A sum of squares for spinless fermions on a triangle with a tail

The c are fermion operators, and n = c†c. There are N particles. Enclose the lowest eigenvalue E₀ of
  (a) H = 4n₁n₂ − 2n₁n₃ − 2n₂n₃ + 4n₃n₄ − (c†₁c₂ + 3c†₁c₃ + 3c†₂c₃ + c†₃c₄ + h.c.); N = 2
  (b) H = 2n₁n₂ + 2n₁n₃ + 2n₂n₃ + 4n₃n₄ + (c†₁c₂ − 2c†₁c₃ − 2c†₂c₃ + c†₃c₄ + h.c.); N = 2

Bounds are rounded outwards (lower ones down, upper ones up). Unless stated otherwise, percentages come from the rounded numbers as printed.

(a) The aim is to write the energy as a constant plus squares A†A, whose means cannot be negative. H is unchanged by complex conjugation and the site permutation (1 2). Average the ground state over the group that these generate, and write ≃ between operators that then have equal means. Then H ≃ −2c†₁c₂ − 12c†₁c₃ − 2c†₃c₄ + 4n₁n₂ − 4n₁n₃ + 4n₃n₄. Take
  A₁ = 2n₃c₁ + 5n₃c₂ + 8n₃c₄
    A₁†A₁ = 4n₁n₃ + 25n₂n₃ + 64n₃n₄ + (10n₃c†₁c₂ + 16n₃c†₁c₄ + 40n₃c†₂c₄ + h.c.) ≃ 29n₁n₃ + 64n₃n₄ + 20n₃c†₁c₂ + 112n₃c†₁c₄
  A₂ = 9c†₁ + 4c†₂ + 8n₁c†₃ − 6n₂c†₁ + 4n₂c†₃ + n₃c†₁
    A₂†A₂ = 97 − 17n₁ − 72n₂ + 19n₃ + 136n₁n₂ − 83n₁n₃ − 28n₂n₃ − 52n₁n₂n₃ − (12c†₁c₂ + 80c†₁c₃ + 16c†₂c₃ + 32n₁c†₂c₃ − 32n₂c†₁c₃ + 4n₃c†₁c₂ + h.c.) ≃ 97 − 89n₁ + 19n₃ − 24c†₁c₂ − 192c†₁c₃ + 136n₁n₂ − 111n₁n₃ − 8n₃c†₁c₂ − 52n₁n₂n₃
  A₃ = 6c†₁ + 8c†₂ + 13c†₃ + 4c†₄ − 5n₄c†₃
    A₃†A₃ = 285 − 36n₁ − 64n₂ − 169n₃ − 121n₄ + 105n₃n₄ − (48c†₁c₂ + 78c†₁c₃ + 24c†₁c₄ + 104c†₂c₃ + 32c†₂c₄ + 32c†₃c₄ − 30n₄c†₁c₃ − 40n₄c†₂c₃ + h.c.) ≃ 285 − 100n₁ − 169n₃ − 121n₄ − 96c†₁c₂ − 364c†₁c₃ − 112c†₁c₄ − 64c†₃c₄ + 105n₃n₄ + 140n₄c†₁c₃
  A₄ = 4n₃ − 7c†₃c₂ − 4c†₃c₄ + 5n₃n₄
    A₄†A₄ = 49n₂ + 16n₃ + 16n₄ − 49n₂n₃ + 49n₃n₄ − (28c†₂c₃ − 28c†₂c₄ + 16c†₃c₄ + 28n₃c†₂c₄ + 35n₄c†₂c₃ + h.c.) ≃ 49n₁ + 16n₃ + 16n₄ − 56c†₁c₃ + 56c†₁c₄ − 32c†₃c₄ − 49n₁n₃ + 49n₃n₄ − 56n₃c†₁c₄ − 70n₄c†₁c₃
  (Σn − 2) ≃ −2 + 2n₁ + n₃ + n₄, whose mean is 0
Let W = A₁†A₁ + 2A₂†A₂ + A₃†A₃ + 2A₄†A₄ + 90(Σn − 2), and compare it with the energy term by term:
operator | coefficient in W | in 72H
c†₁c₂ | 2·(−24) − 96 = −144 | −144
c†₁c₃ | 2·(−192) − 364 + 2·(−56) = −860 | −864
c†₃c₄ | −64 + 2·(−32) = −128 | −144
n₁n₂ | 2·136 = 272 | 288
n₁n₃ | 29 + 2·(−111) + 2·(−49) = −291 | −288
n₃n₄ | 64 + 105 + 2·49 = 267 | 288
n₃c†₁c₂ | 20 + 2·(−8) = 4 | 0
n₃c†₁c₄ | 112 + 2·(−56) = 0 | 0
n₁ | 2·(−89) − 100 + 2·49 + 90·2 = 0 | 0
n₃ | 2·19 − 169 + 2·16 + 90 = −9 | 0
n₁n₂n₃ | 2·(−52) = −104 | 0
c†₁c₄ | −112 + 2·56 = 0 | 0
n₄c†₁c₃ | 140 + 2·(−70) = 0 | 0
n₄ | −121 + 2·16 + 90 = 1 | 0
1 | 2·97 + 285 + 90·(−2) = 299 | 0
So 72H ≃ W − 299 + 9n₃ − n₄ − 4c†₁c₃ − 16c†₃c₄ + 16n₁n₂ + 3n₁n₃ + 21n₃n₄ − 4n₃c†₁c₂ + 104n₁n₂n₃. As ⟨W⟩ ≥ 0 and products of n's have means in [0, 1] and the other terms in [−½, ½], E₀ ≥ (−299 − 1 − 2 − 8 − 2)/72 = −13/3 ≥ −4.3334.

For an upper bound, take the state (unnormalized; a ket lists its sites' occupations, and its own creation operators stand in the order of those sites):
  4|1010⟩ + 4|1001⟩ + 4|0110⟩ + 4|0101⟩ + 3|0011⟩ on sites 1, 2, 3 and 4, with ⟨c†₁c₂⟩ = ⟨c†₃c₄⟩ = 32/73, ⟨c†₁c₃⟩ = ⟨c†₂c₃⟩ = 12/73, ⟨n₁n₂⟩ = 0, ⟨n₁n₃⟩ = ⟨n₂n₃⟩ = 16/73, ⟨n₃n₄⟩ = 9/73
This gives −4·(32/73) − 12·(12/73) = −272/73 from the hopping and −4·(16/73) + 4·(9/73) = −28/73 from the interaction. So ⟨H⟩ = −300/73 ≤ −4.1095.

Hence −4.3334 ≤ E₀ ≤ −4.1095, a gap of 6.0% of the energy that the trial state gains by hopping (3.726). Numerically (uncertified) E₀ ≈ −4.1150, so the lower bound has 98% of the slack. Of the unrounded lower bound's slack in the ground state, in shares rounded to add up, the squares in turn hold under 1%, 8%, 15%, 1%, and the leftover terms 76%.

(b) Average as before. Then H ≃ 2c†₁c₂ − 8c†₁c₃ + 2c†₃c₄ + 2n₁n₂ + 4n₁n₃ + 4n₃n₄. Take
  A₁ = 6c₁ + 6c₂ − 9c₃ − c₄ − 3n₃c₄ − 2n₄c₃
    A₁†A₁ = 36n₁ + 36n₂ + 81n₃ + n₄ + 55n₃n₄ + (36c†₁c₂ − 54c†₁c₃ − 6c†₁c₄ − 54c†₂c₃ − 6c†₂c₄ + 9c†₃c₄ − 18n₃c†₁c₄ − 18n₃c†₂c₄ − 12n₄c†₁c₃ − 12n₄c†₂c₃ + h.c.) ≃ 72n₁ + 81n₃ + n₄ + 72c†₁c₂ − 216c†₁c₃ − 24c†₁c₄ + 18c†₃c₄ + 55n₃n₄ − 72n₃c†₁c₄ − 48n₄c†₁c₃
  A₂ = 4c†₁ − 6c†₂ + 7c†₃ + 3c†₄ + 4n₁c†₂ − 4n₂c†₁ + 8n₃c†₂ − 7n₃c†₄ − 2n₄c†₃
    A₂†A₂ = 110 − 48n₁ − 52n₂ − 74n₃ − 33n₄ + 48n₁n₂ + 64n₁n₃ + 32n₂n₃ + 17n₃n₄ − 64n₁n₂n₃ − (28c†₁c₃ + 12c†₁c₄ + 14c†₂c₃ − 18c†₂c₄ − 20c†₃c₄ + 28n₁c†₂c₃ + 12n₁c†₂c₄ − 28n₂c†₁c₃ − 12n₂c†₁c₄ − 28n₃c†₁c₄ + 10n₃c†₂c₄ − 8n₄c†₁c₃ − 4n₄c†₂c₃ − 28n₁n₃c†₂c₄ − 8n₁n₄c†₂c₃ + 28n₂n₃c†₁c₄ + 8n₂n₄c†₁c₃ + h.c.) ≃ 110 − 100n₁ − 74n₃ − 33n₄ − 84c†₁c₃ + 12c†₁c₄ + 40c†₃c₄ + 48n₁n₂ + 96n₁n₃ + 17n₃n₄ + 36n₃c†₁c₄ + 24n₄c†₁c₃ − 64n₁n₂n₃
  (Σn − 2) ≃ −2 + 2n₁ + n₃ + n₄, whose mean is 0
Let W = A₁†A₁ + 2A₂†A₂ + 65(Σn − 2):
operator | in W | in 48H
c†₁c₂ | 72 | 96
c†₁c₃ | −216 + 2·(−84) = −384 | −384
c†₃c₄ | 18 + 2·40 = 98 | 96
n₁n₂ | 2·48 = 96 | 96
n₁n₃ | 2·96 = 192 | 192
n₃n₄ | 55 + 2·17 = 89 | 192
n₁ | 72 + 2·(−100) + 65·2 = 2 | 0
c†₁c₄ | −24 + 2·12 = 0 | 0
n₄c†₁c₃ | −48 + 2·24 = 0 | 0
n₃c†₁c₄ | −72 + 2·36 = 0 | 0
n₃ | 81 + 2·(−74) + 65 = −2 | 0
n₄ | 1 + 2·(−33) + 65 = 0 | 0
n₁n₂n₃ | 2·(−64) = −128 | 0
1 | 2·110 + 65·(−2) = 90 | 0
So 48H ≃ W − 90 − 2n₁ + 2n₃ + 24c†₁c₂ − 2c†₃c₄ + 103n₃n₄ + 128n₁n₂n₃. Thus E₀ ≥ (−90 − 2 − 12 − 1)/48 = −35/16 = −2.1875.

For an upper bound, take the state:
  |1100⟩ + |1010⟩ − |1001⟩ − |0110⟩ + |0101⟩ on sites 1, 2, 3 and 4, with ⟨c†₁c₂⟩ = ⟨c†₃c₄⟩ = −2/5, ⟨c†₁c₃⟩ = ⟨c†₂c₃⟩ = ⟨n₁n₂⟩ = ⟨n₁n₃⟩ = ⟨n₂n₃⟩ = 1/5, ⟨n₃n₄⟩ = 0
This gives 4·(−2/5) − 8·(1/5) = −16/5 from the hopping and 6·(1/5) = 6/5 from the interaction. So ⟨H⟩ = −2.

Hence −2.1875 ≤ E₀ ≤ −2, a gap of 5.9% of the energy that the trial state gains by hopping (3.2). Numerically E₀ ≈ −2.0000, so the lower bound has all of the slack. The squares hold 18%, 18%, and the leftover terms 64%.